10 repelling beads joined by 9 springs into a tree

Classical beads a to j move in a plane. Each of the springs ab, bc, bj, cd, cg, ch, ci, de, df has the energy r²/2, and each of the 45 pairs of beads adds 1/r, r being their distance. Springs can cross. Enclose the lowest energy E₀.

Bounds are rounded outwards (lower ones down, upper ones up), the best c down, and energies in other dimensions up. Unless stated otherwise, gaps come from the printed bounds.

For any w > 0, 1/r ≥ m(w) − wr²/2 with m = (3/2)w^(1/3), and equality at w = 1/r³. Giving each pair a weight w leaves Σ m(w) plus a quadratic form in the positions, with the matrix Ω = L − L(w), where L is the springs' graph Laplacian and L(w) that of the weights. So Ω ⪰ 0 proves E₀ ≥ Σ m(w).

Equal weights. The degrees are 1, 3, 5, 3, 1, 1, 1, 1, 1, 1, and det(λ − L) = λ(λ − 1)⁴(λ² − 4λ + 1)(λ³ − 10λ² + 25λ − 10). Its lowest nonzero root, 0.2679, must cover the eigenvalue 10w of L(w), so w = 0.02679 and E₀ ≥ 20.19.

Paths. There are 9, 16, 16, 4 pairs at graph distances D = 1, 2, 3, 4. Try w = c/D³. By Cauchy–Schwarz a pair's r² is at most D times the sum of r² along a shortest path, so it loads each spring there by c/D², shared equally among such paths. The loads, divided by c, are
bc cd: 1 + 6/4 + 10/9 + 4/16 = 3.8611
cg ch ci: 1 + 4/4 + 4/9 = 2.4444
ab bj de df: 1 + 2/4 + 4/9 + 2/16 = 2.0694
Loads up to 1 keep Ω ⪰ 0, so c ≈ 0.2590. The unrounded c gives m ≈ 0.9561, 0.4781, 0.3187, 0.2390 and E₀ ≥ 22.30. Testing Ω directly allows c = 0.3677, for 25.07.

Free weights. E is convex in the Gram matrix of the beads, so its minimum in 9 dimensions is easy to find, and its unrounded distances give the best w, here rounded down.
pairs | D | r | w | m | r in 2D
ab bj de df | 1 | 1.269 | 0.489 | 1.1818 | 1.27–1.28
bc cd | 1 | 1.823 | 0.165 | 0.8227 | 1.92
cg ch ci | 1 | 1.341 | 0.414 | 1.1180 | 1.22–1.32
ac ce cf cj | 2 | 2.872 | 0.0421 | 0.5218 | 3.00
aj ef | 2 | 1.766 | 0.181 | 0.8485 | 1.70
bd | 2 | 3.291 | 0.028 | 0.4555 | 3.73
bg bh bi dg dh di | 2 | 2.473 | 0.0661 | 0.6065 | 1.96–3.01
gh gi hi | 2 | 2.046 | 0.116 | 0.7315 | 1.41–2.44
ad be bf dj | 3 | 4.231 | 0.0132 | 0.3545 | 4.57–4.90
ag ah ai eg eh ei fg fh fi gj hj ij | 3 | 3.394 | 0.0255 | 0.4415 | 2.49–4.21
ae af ej fj | 4 | 5.106 | 0.00751 | 0.2937 | 5.17–5.99
Ω has the diagonal 0.183, 1.604, 3.26, 1.604, 0.183, 0.183, 0.12, 0.12, 0.12, 0.183, and exact elimination finds only the positive pivots 0.183, 0.179, 0.370, 0.678, 0.001, 0.0008, 0.003, 0.002, 0.0007. So E₀ ≥ 27.69. Weights of 14 digits (<0.01 s) give 27.71, and with the best of 150 descents in 2D,
27.71 ≤ E₀ ≤ 28.28.

Relative to the upper bound, the gap is 29% with equal weights, 21% with paths, 11% with the best c and 2.0% with free weights. The relaxed optimum spans 6 dimensions (numerically), with Σx² = 29.9, 5.96, 2.09, 2.09, 1.56, 1.56 along its principal axes. The trial has Σx² = 39.2, 8.30. Of the gap, from unrounded values, 0.2% is the quadratic form Ω, and the tangents lose 99.8%, led by the rows of ag (34.7%), bg (28.6%) and gh (24.6%). The best energies found in 1D (32.59) and in 3D (27.85) obey the same bound.